Four bosons in a tilted box with a barrier, in one dimension

Four bosons (ħ = m = 1) move in the continuum between hard walls at x = ±5, in the potential v(x) = 0.1x + 4χ[0, 1], where χ is 1 on its interval and 0 elsewhere. They have the softened dipolar repulsion w(r) = 0.5/(r² + 1)^(3/2). E is the lowest level, and E′ the second level.

Bounds, including those on one-particle levels and Onsager's cost, are rounded outwards (lower ones down, upper ones up). Gaps and the percentage recovered come from the printed numbers.

The lowest one-particle levels are:
orbital | free wavenumber | energy to first order in v | certified at least
1 | (1/10)π | 0.049 + 0.774 | −0.078
2 | (1/5)π | 0.197 + 0.097 | 0.458
3 | (3/10)π | 0.444 + 0.602 | 0.534
4 | (2/5)π | 0.790 + 0.306 | 1.282
5 | (1/2)π | 1.234 + 0.400 | 1.340
Dropping w gives E ≥ −4 × 0.078 = −0.312.

Onsager: w is positive definite, so the four particles with countercharges 0.6, 0.8, 0.8 and 0.5 at −3.75, −3, −2 and −1 have energy ≥ 0, self-terms included. In place of their repulsion, v gains 0.6w(|x + 3.75|) + 0.8w(|x + 3|) + 0.8w(|x + 2|) + 0.5w(|x + 1|), at a cost of ½(4 + 0.6² + 0.8² + 0.8² + 0.5²)w(0) + 0.48w(0.75) + 1.04w(1) + 0.48w(1.75) + 0.4w(2) + 0.3w(2.75) ≤ 1.833. The new levels give E ≥ 4 × 0.519 − 1.833 = 0.243, recovering 45% of w's effect (about 1.24).

A preliminary trial state gives E ≤ 0.93. Bazley's inequality w ≥ P[P(w + c)⁻¹P]⁻¹P − c holds for any projection P and shift c > 0. If P keeps the orbital products with energy under the cutoff 0.93 + 6c, all others stay at or above 0.93, and a finite matrix gives the bound. Projected singly, the pairs in the orbitals (1,1,1,1), even or odd under exchange, would trade means for harmonic means:
pair | number | ⟨w⟩ | 1/⟨1/(w + 0.05)⟩ − 0.05
(1,1) even | 6 | 0.231 | 0.132
First order is about −0.312 + 6 × 0.231 ≈ 1.074. The cutoff 1.23 keeps eight states and gives 0.709. The best trial state's main configurations in the first eight orbitals have these uncertified weights.
orbitals | energy | in that matrix's lowest state | in the best trial state
(1,1,1,1) | −4 × 0.078 = −0.312 | 0.3108 | 0.7133
(1,1,1,3) | −3 × 0.078 + 0.534 = 0.300 | 0.6300 | 0.1673
(1,1,1,2) | −3 × 0.078 + 0.458 = 0.224 | 0.0349 | 0.0448
(1,1,2,2) | −2 × 0.078 + 2 × 0.458 = 0.760 | 0.0050 | 0.0239
(1,1,1,4) | −3 × 0.078 + 1.282 = 1.048 | 0.0043 | 0.0203
(1,1,1,5) | −3 × 0.078 + 1.340 = 1.106 | 0.0037 | 0.0144
(1,1,2,3) | −2 × 0.078 + 0.458 + 0.534 = 0.836 | 0.0113 | 0.0050
all others | – | under 0.0005 | 0.0110

Rayleigh–Ritz gives upper bounds, and gaps are relative to w's effect, 1.24.
c | cutoff | states | lower | upper | gap | time
0.05 | 1.23 | 8 | 0.70 | 0.95 | 20% | 20 ms
0.2 | 2.13 | 21 | 0.81 | 0.94 | 10% | 30 ms
0.5 | 3.93 | 75 | 0.904 | 0.929 | 2.0% | 30 ms
1 | 6.93 | 240 | 0.9214 | 0.9262 | 0.39% | 60 ms
2 | 12.93 | 874 | 0.92511 | 0.92557 | 0.037% | 0.32 s
At the fixed cutoff 6.93, c = 0.05 gives 0.8995, c = 0.5 gives 0.9180, c = 1 gives 0.9214 and c = 1.1 gives only the omitted states' 6.93 − 6 × 1.1 = 0.33. Altogether 0.92511 ≤ E ≤ 0.92557.

The same method encloses the other states.
state | bound without w | main orbitals and weight | lower | upper | minus E
second level | 0.224 | (1,1,1,3), 77% | 0.95036 | 0.95071 | [0.02479, 0.02560]
third level | 0.300 | (1,1,3,3), 92% | 1.39124 | 1.39153 | [0.46567, 0.46642]

Other repulsions give:
w | E | E′ − E
0.05/(r² + 1)^(3/2) | [−0.17422, −0.17416] | [0.53648, 0.53662]
0.125/(r² + 1)^(3/2) | [0.02549, 0.02567] | [0.44623, 0.44655]
0.25/(r² + 1)^(3/2) | [0.34320, 0.34372] | [0.29373, 0.29457]
0.75/(r² + 1)^(3/2) | [1.2252, 1.2266] | [0.2358, 0.2396]